Rydberg blockade on a 21-site patch of the maple-leaf lattice, at detuning Δ = 3

21 atoms sit on a triangular grid of spacing 1 (dots are empty):
   .   .   1   .   .
 .   .   2   3   4   5
   6   7   8   9  10
11  12  13   .  14  15
   .  16  17  18   .
 .  19  20  21   .   .
A radius of 1.3 blockades 40 pairs. No such pair may be doubly excited. In units of half the Rabi frequency, H = −Σ σˣᵢ − Δk on the allowed configurations, where k counts excited atoms and Δ = 3. Bound the lowest energy E₀.

Bounds, including those on Hψ/ψ, ⟨k⟩ and the cliques' levels, are rounded outwards (lower ones down, upper ones up). Widths come from the printed bounds.

Keeping the blockade only inside the cliques {1,2,3}, {4,9,10}, {5}, {6,11,12}, {7,8,13}, {14,15}, {16,19,20}, {17,18,21} enlarges the space, which can only lower the energy. Each clique is then a superatom whose drive grows as √size, with lowest level −(3 + √(9 + 4×3))/2 > −3.792, −(3 + √(9 + 4×2))/2 > −3.562 and −(3 + √(9 + 4×1))/2 > −3.303, so E₀ ≥ −6×3.792 − 3.562 − 3.303 = −29.617.

Off-diagonal elements are ≤ 0, so E₀ ≥ min Hψ/ψ for any ψ > 0 (Barta). The N(k) configurations with k excitations leave at most F(k) atoms free to be excited. Take ψ = 1.27ᵏ. Then Hψ/ψ (last column) is lowest for an excited set that leaves the most free:
k | N | such a set | its free atoms | F | −k/1.27 − 3k − 1.27F ≥
0 | 1 | {} | {1…21} | 21 | −26.67
1 | 21 | {1} | {4…21} | 18 | −26.65
2 | 170 | {5,15} | {1,2,3,6,7,8,9,11,12,13,16…21} | 16 | −27.9
3 | 679 | {1,5,15} | {6,7,8,9,11,12,13,16…21} | 13 | −27.88
4 | 1432 | {1,5,9,15} | {6,7,11,12,13,16…21} | 11 | −29.12
5 | 1597 | {1,5,9,11,15} | {7,13,16…21} | 8 | −29.1
6 | 902 | {1,5,7,9,11,15} | {16…21} | 6 | −30.35
7 | 229 | {1,5,7,9,11,15,18} | {16,19,20} | 3 | −30.33
8 | 18 | {1,5,6,9,13,15,18,19} | {} | 0 | −30.3
So this ψ gives E₀ ≥ −30.35. From above, ψ = 3.6ᵏ weights the rows by N×12.96ᵏ, mostly k = 5 (1.8%), k = 6 (12.8%), k = 7 (42.2%) and k = 8 (43.0%). The unrounded weights give ⟨k⟩ ≥ 7.263, so E₀ ≤ −(3 + 2/3.6)⟨k⟩ ≤ −25.82.

Now let ψ be any function of k. Barta gives E₀ ≥ −30.15 if every ratio r(k) = ψ(k+1)/ψ(k) has F(k)r(k) ≤ 30.15 − 3k − k/r(k−1). Rounding each down:
  r(0) = 30.15/21 → 1.4357
  r(1) = (30.15 − 3 − 1/1.4357)/18 → 1.4696
  r(2) = (30.15 − 6 − 2/1.4696)/16 → 1.4243
  r(3) = (30.15 − 9 − 3/1.4243)/13 → 1.4649
  r(4) = (30.15 − 12 − 4/1.4649)/11 → 1.4017
  r(5) = (30.15 − 15 − 5/1.4017)/8 → 1.4478
  r(6) = (30.15 − 18 − 6/1.4478)/6 → 1.3342
  r(7) = (30.15 − 21 − 7/1.3342)/3 → 1.3011
and finally 30.15 − 24 − 8/1.3011 ≈ 0.0014 ≥ 0. This is a tridiagonal eigenproblem with squared off-diagonals (k+1)F(k) = 21, 36, 48, 52, 55, 48, 42, 24. Rayleigh's upper bound replaces F(k) by its mean (k+1)N(k+1)/N(k), giving 21, 2²×170/21 ≈ 32.4, 3²×679/170 ≈ 35.9, 4²×1432/679 ≈ 33.7, 5²×1597/1432 ≈ 27.9, 6²×902/1597 ≈ 20.3, 7²×229/902 ≈ 12.4, 8²×18/229 ≈ 5.03.

Barta's and Rayleigh's bounds, each optimized separately, with parameters counted after symmetry and widths relative to the 3.4163 that driving provably gains below −24:
  ψ(k), from the two tridiagonal eigenvalues (8 parameters): [−30.1495, −25.9019], 124%
  a factor per excited atom (21 parameters, 0.2 s): [−28.5749, −27.3452], 36%
  × a function of k (28 parameters, 0.3 s): [−28.3182, −27.3458], 28%
  × a factor per free atom (44 parameters, 1 s): [−27.6129, −27.4065], 6.0%
  × pair factors at distance 2 in the blockade graph (91 parameters, 24 s): [−27.5417, −27.4088], 3.9%
  eigenvector (all 5049 configurations): [−27.4164, −27.4163]

Eigenvectors also give E₀ ≥ −25.6574 at Δ = 2.75 and −29.2032 at 3.25. By concavity in Δ, the ground state's ⟨k⟩ lies between 4(27.4163 − 25.6574) = 7.0356 and 4(29.2032 − 27.4163) = 7.1476. So a measurement finds one of the 18 maximum independent sets with probability ≥ ⟨k⟩ − 7 ≥ 0.0356 (numerically 0.38).